Ground-state bootstrap of coupled anharmonic modes

On the whole of ℝ³, with ħ = 1, H = ½(p_x² + p_y² + p_z²) + V and
  V = 2x² + x⁴ − 0.5y² + 0.25y⁴ − 0.5z² + 0.1z⁴ − xy² + 0.25y²z + 0.5y²z².
Bound the ground energy E₀ on both sides.

Bounds, including derived ones, are rounded outwards (lower ones down, upper ones up). Widths and growth factors come from the printed numbers.

The ground state is invariant under y → −y. The partial derivatives of V are
  V_x = 4x³ − y² + 4x
  V_y = y³ + yz² − 2xy + 0.5yz − y
  V_z = y²z + 0.4z³ + 0.25y² − z
Stationarity, ⟨[H, O]⟩ = 0, gives
  O = xp_x: ⟨p_x²⟩ = 4⟨x⁴⟩ − ⟨xy²⟩ + 4⟨x²⟩
  O = yp_y: ⟨p_y²⟩ = ⟨y⁴⟩ + ⟨y²z²⟩ − 2⟨xy²⟩ + 0.5⟨y²z⟩ − ⟨y²⟩
  O = zp_z: ⟨p_z²⟩ = ⟨y²z²⟩ + 0.4⟨z⁴⟩ + 0.25⟨y²z⟩ − ⟨z²⟩
  O = p_x: 4⟨x³⟩ − ⟨y²⟩ + 4⟨x⟩ = 0
  O = p_z: ⟨y²z⟩ + 0.4⟨z³⟩ + 0.25⟨y²⟩ − ⟨z⟩ = 0
So E₀ = ⟨ε⟩, with ε = 3x⁴ + 0.75y⁴ + 1.5y²z² + 0.3z⁴ − 2.5xy² + 0.625y²z + 4x² − y² − z².

Every state has ⟨O†O⟩ ≥ 0, and the ground state also has ⟨O†[H, O]⟩ ≥ 0, as O cannot lower its energy. For O = ∂_x + W, with a polynomial W, these are ⟨P⟩ ≥ 0 and ⟨N⟩ ≥ 0, where
  P = xV_x + W² − W_x, N = ½V_xx − 2WV_x + 0.5|∇W|², and likewise in the other variables.

From below:
  O = ∂_x + 2.1x + 0.2x² − 0.3y²: P₁ = 4.04x⁴ − 0.12x²y² + 0.09y⁴ + 0.84x³ − 2.26xy² + 8.41x² − 0.4x − 2.1
  O = ∂_y + 0.7y − 0.3xy + 0.3yz: P₂ = 0.09x²y² − 0.18xy²z + y⁴ + 1.09y²z² − 2.42xy² + 0.92y²z − 0.51y² + 0.3x − 0.3z − 0.7
  O = ∂_z + 0.4 + 0.3z + 0.2x² + 0.2xz − 0.2y² − 0.1z²: P₃ = 0.04x⁴ + 0.08x³z − 0.08x²y² − 0.08xy²z − 0.04xz³ + 0.04y⁴ + 1.04y²z² + 0.41z⁴ + 0.12x²z + 0.12xz² + 0.13y²z − 0.06z³ + 0.16x² + 0.16xz − 0.16y² − 0.99z² − 0.2x + 0.44z − 0.14
  ε − 0.5P₁ − 0.5P₂ − 0.5P₃ = 0.96x⁴ − 0.04x³z + 0.055x²y² + 0.13xy²z + 0.02xz³ + 0.185y⁴ + 0.435y²z² + 0.095z⁴ − 0.42x³ − 0.06x²z − 0.16xy² − 0.06xz² + 0.1y²z + 0.03z³ − 0.285x² − 0.08xz − 0.665y² − 0.505z² + 0.15x − 0.07z + 1.47
This equals 0.64 + Σ vᵀGv, where the positive pivots of G's Gaussian elimination show that it is a sum of squares:
  v = (z², y², xz, x², z, x, 1), G = [0.095, 0.1275, 0.01, −0.02, 0.015, −0.017, −0.26; 0.1275, 0.185, 0.023, −0.0325, 0.022, −0.026, −0.3575; 0.01, 0.023, 0.04, −0.02, −0.013, −0.006, −0.035; −0.02, −0.0325, −0.02, 0.96, −0.024, −0.21, −0.2; 0.015, 0.022, −0.013, −0.024, 0.015, −0.005, −0.035; −0.017, −0.026, −0.006, −0.21, −0.005, 0.115, 0.075; −0.26, −0.3575, −0.035, −0.2, −0.035, 0.075, 0.83], pivots ≈ 0.095, 0.014, 0.032, 0.95, 0.0038, 0.041, 0.012
  v = (yz, xy, y), G = [0.18, 0.042, 0.028; 0.042, 0.12, −0.054; 0.028, −0.054, 0.05], pivots ≈ 0.18, 0.11, 0.012
Hence E₀ ≥ 0.64.

From above:
  O = ∂_x + 3.2x: N₄ = −25.6x⁴ + 6.4xy² − 19.6x² + 7.12
  O = ∂_y + 2.4y: N₅ = −4.8y⁴ − 4.8y²z² + 9.6xy² − 2.4y²z + 6.3y² + 0.5z² − x + 0.25z + 2.38
  O = ∂_z + 1.4z: N₆ = −2.8y²z² − 1.12z⁴ − 0.7y²z + 0.5y² + 3.4z² + 0.48
  −ε − 0.16N₄ − 0.16N₅ − 0.28N₆ − 0.01V_x + 0.1V_z = 1.096x⁴ + 0.018y⁴ + 0.052y²z² + 0.0136z⁴ − 0.04x³ − 0.06xy² + 0.055y²z + 0.04z³ − 0.864x² − 0.113y² − 0.032z² + 0.12x − 0.14z − 1.6544
This equals −2.12 + Σ vᵀGv:
  v = (z², y², xz, x², z, x, 1), G = [0.0136, 0.0105, 0, −0.013, 0.02, 0.006, −0.042; 0.0105, 0.018, −0.011, −0.00245, 0.0275, −0.03, −0.0565; 0, −0.011, 0.026, 0, −0.006, 0.045, 0.029; −0.013, −0.00245, 0, 1.096, −0.045, −0.02, −0.5; 0.02, 0.0275, −0.006, −0.045, 0.052, −0.029, −0.07; 0.006, −0.03, 0.045, −0.02, −0.029, 0.136, 0.06; −0.042, −0.0565, 0.029, −0.5, −0.07, 0.06, 0.4656], pivots ≈ 0.014, 0.0099, 0.014, 1.1, 0.0024, 0.0084, 0.021
  v = (yz, xy), G = [0.031, 0.011; 0.011, 0.0049], pivots ≈ 0.031, 0.0010
Hence E₀ ≤ 2.12.

Give weight 1 to x, y and z and weight 2 to each momentum. Both conditions, for all O up to a total weight, and stationarity, for products of two such O, form a semidefinite program in the moments. Its least and greatest ⟨H⟩ bound E₀, and its duals are checked exactly. The width between the bounds is relative to the zero-point energy, E₀ − min V ≈ 1.98.

constraints | free moments | lower | upper | width | seconds
⟨V⟩ with position moments only | 21 | −0.6251 | none | — | 0.02
weight 2, without ⟨O†[H, O]⟩ ≥ 0 | 18 | 0.79 | none | — | 0.04
weight 2 (13 operators) | 28 | 0.79 | 1.92 | 0.57 | 0.06
weight 3 (32 operators) | 78 | 1.333 | 1.52 | 0.094 | 0.4
weight 4 (71 operators) | 149 | 1.35094 | 1.362 | 0.0056 | 5
weight 5 (140 operators) | 297 | 1.3511880 | 1.351261 | 3.7×10⁻⁵ | 70

Trial states give E₀ ≤ 1.400 (Hartree product) and E₀ ≤ 1.3511900 (24 oscillator states a variable). The bootstrap's upper bound passes the first at weight 4.

With constraints left out at weight 3, each bound's distance from the opposite end of the best interval, [1.3511880, 1.3511900], grows by the factor in brackets:

restriction | lower | upper
no O above weight 2 mixes three variables | 1.333 (×1.0) | 1.52 (×1.0)
⟨O†O⟩ only without momenta | −0.22 (×86) | 1.78 (×2.5)
⟨O†[H, O]⟩ ≥ 0 only to weight 2, stationarity kept | 0.79 (×31) | 1.92 (×3.4)
no O of weight 3 acts on x | 1.24 (×6.1) | 1.75 (×2.4)
no O of weight 3 acts on z | 1.00 (×19) | 1.66 (×1.8)

The same constraints bound other means. The further columns are uncertified.

mean of | certified at weight 3 | a loose optimum at weight 2, without ⟨O†[H, O]⟩ ≥ 0 | Hartree product state
x | [0.072, 0.120] | 0.13 | 0.083
z | [−0.66, 0.14] | −0.12 | −0.37
x² | [0.206, 0.222] | 0.26 | 0.21
y² | [0.47, 0.76] | 0.87 | 0.52
z² | [0.79, 1.31] | 1.55 | 0.94
x²y² | [0.112, 0.199] | 0.25 | 0.11
y²z² | [0.35, 0.60] | 0.036 | 0.49
xz | [−0.059, −0.0002] | −0.025 | −0.031
x⁴ | [0.124, 0.140] | 0.082 | 0.12

O = y + 0.17xy − 0.01yz − 0.02x²y has zero mean, ⟨O[H, O]⟩ ≤ 0.5334 and ⟨O²⟩ ≥ 0.4983, so E₁ − E₀ ≤ 1.071 (diagonalization gives 0.557). The variance of z is at least 0.354, so the dipole sum rule makes its polarizability at least 4 × 0.354² ≥ 0.501. The harmonic approximation min V + ½Σω, with min V ≈ −0.625 and ω ≈ 0.84, 1.41, 2, gives 1.5, which is provably too high.